Is there a bond in the 7iφ state of an electron and the charges 1.2 and 0.8?

An electron in ℝ³ has H = −½Δ − 1.2/r_A − 0.8/r_B in atomic units, with A and B fixed R apart. In ξ = (r_A+r_B)/R and η = (r_B−r_A)/R, the level that becomes 7i in the united atom, 7iφ, has axial angular momentum m = 3, no node in ξ and 3 nodes in η. With its energy E(R), does W = E + 0.96/R have a well, or dip under its limit at infinite R?

Bounds are rounded outwards (lower ones down, upper ones up), with the well's depth rounded down and distances after "good to" up. The percentage comes from the printed numbers.

4fφ, 5gφ, 6hφ and 7iφ never cross, so at large R they end at −9/200 (n = 4 on A), −18/625 (n = 5 on A), −1/50 (n = 4 on B) and −1/50 (n = 6 on A) (in a tie B's state is lower, as it feels the larger neighbour), 7iφ with parabolic numbers n₁ = 0, n₂ = 2. There W ≈ −1/50 + 4/(25R) − 12/R² + 110/R³ (uncertified), which repels at long range through the charges 0.8 and 0.2 of the fragments.

With E = −2p²/R², 2r_Ar_B(H−E) is the sum of X = −∂(ξ²−1)∂ + 9/(ξ²−1) + p²(ξ²−1) − 2Rξ on ξ > 1 and Y = −∂(1−η²)∂ + 9/(1−η²) + p²(1−η²) − 0.4Rη on |η| < 1. X's lowest eigenvalue α and Y's fourth β grow with p and cancel at the level, so 7iφ lies above a trial energy exactly when α + β > 0 there. On Laguerre and Legendre series, X and Y are diagonal plus a sum of squares. Dropping the squares beyond a cut gives exact floors under α and β, and zeroing the coefficients beyond it gives ceilings.
An uncertified scan of the curve suggests three distances, and their energies the trial value W = −0.0202, where p² = 0.48R + 0.0101R²:
R = 40, p² ≈ 35.360: α ≥ −59 and β ≥ 64, so α + β ≥ 5.
R = 60, p² ≈ 65.160: α ≤ −84.2 and β ≤ 84.0, so α + β ≤ −0.2.
R = 80, p² ≈ 103.04: α ≥ −109.4 and β ≥ 110.1, so α + β ≥ 0.7.
So W is under −0.0202 at 60 but above it at 40 and 80, and has a minimum between. Shorter cuts at N Laguerre and L Legendre terms show how many that takes:
N | L | W(40) ≥ | W(60) ≤ | W(80) ≥ | well? | time
2 | 5 | −0.02360 | −0.01794 | −0.05807 | undecided | 10 ms
2 | 7 | −0.01939 | −0.01979 | −0.03110 | undecided | 10 ms
2 | 9 | −0.01780 | −0.02020 | −0.02292 | undecided | 10 ms
3 | 11 | −0.01653 | −0.02032 | −0.02036 | undecided | 10 ms
3 | 13 | −0.01653 | −0.02032 | −0.02002 | yes | 10 ms
4 | 15 | −0.01649 | −0.02033 | −0.02000 | yes | 10 ms

Closer triples narrow it. W(64) is at least 1.9×10⁻⁵ under W(62) and 7.1×10⁻⁶ under W(66). W(64.4) is at least 1.2×10⁻⁷ under W(64.2) and 1.2×10⁻⁷ under W(64.6). So a minimum lies within 0.2 of 64.4, where W ≤ −0.020401.

Here are more enclosures along 7iφ. The kinetic energy T, and W's slope, which the virial theorem gives as −(W+T)/R from unrounded values, are uncertified.
R | E | W + 1/50 | T | slope
39 | [−0.04065, −0.04064] | [0.00396, 0.00398] | 0.0346 | −0.00048
52 | [−0.038147, −0.038146] | [0.000314, 0.000316] | 0.0268 | −0.00014
64 | [−0.035401, −0.035400] | [−0.000401, −0.000400] | 0.0206 | −2.6×10⁻⁶
80 | [−0.031999, −0.031998] | [0.000001, 0.000002] | 0.0174 | 3.2×10⁻⁵
100 | [−0.029189, −0.029188] | [0.000411, 0.000412] | 0.0186 | 1.0×10⁻⁵
145 | [−0.026066, −0.026065] | [0.000554, 0.000556] | 0.0194 | −7×10⁻⁹
160 | [−0.025451, −0.025450] | [0.000549, 0.000550] | 0.0196 | −6.3×10⁻⁷

To cover the gaps between these points, note that the product RE falls as R grows, with slope −T. So a floor under E at R keeps W ≥ −0.0207 inwards as far as (RE + 0.96)/(−0.0207):
E(145) ≥ −0.0261 gives RW ≥ −2.8245, good to 136.5.
E(136.5) ≥ −0.0265 gives RW ≥ −2.65725, good to 128.4.
E(128.4) ≥ −0.027 gives RW ≥ −2.5068, good to 121.2.
E(121.2) ≥ −0.0274 gives RW ≥ −2.36088, good to 114.1.
E(114.1) ≥ −0.028 gives RW ≥ −2.2348, good to 108.
E(108) ≥ −0.0285 gives RW ≥ −2.118, good to 102.4.
E(102.4) ≥ −0.029 gives RW ≥ −2.0096, good to 97.1.
E(97.1) ≥ −0.0296 gives RW ≥ −1.91416, good to 92.5.
E(92.5) ≥ −0.0301 gives RW ≥ −1.82425, good to 88.2.
E(88.2) ≥ −0.03066 gives RW ≥ −1.744212, good to 84.3.
In all, 39 steps reach 0, the shortest 0.89 long at R = 63.3. W ≥ −0.02047 takes 78 steps (0.7 s). W ≥ −0.02041 takes 204 steps (1.9 s).

So the least W for R ≤ 145 is in [−0.02041, −0.020401], a gap of 2.2% of the depth 0.000401 that comes next. 7iφ is bound by at least 0.000401 hartree (0.010 eV) against −1/50, behind a barrier that rises at least 0.00055 above that limit, as W(145) ≥ −0.019445. Multiplying both charges by t, at R/t, multiplies E by t² and the repulsion by t³, so it stays bound for t < 1 + 0.000401×64.4/0.96, which is at least 1.026.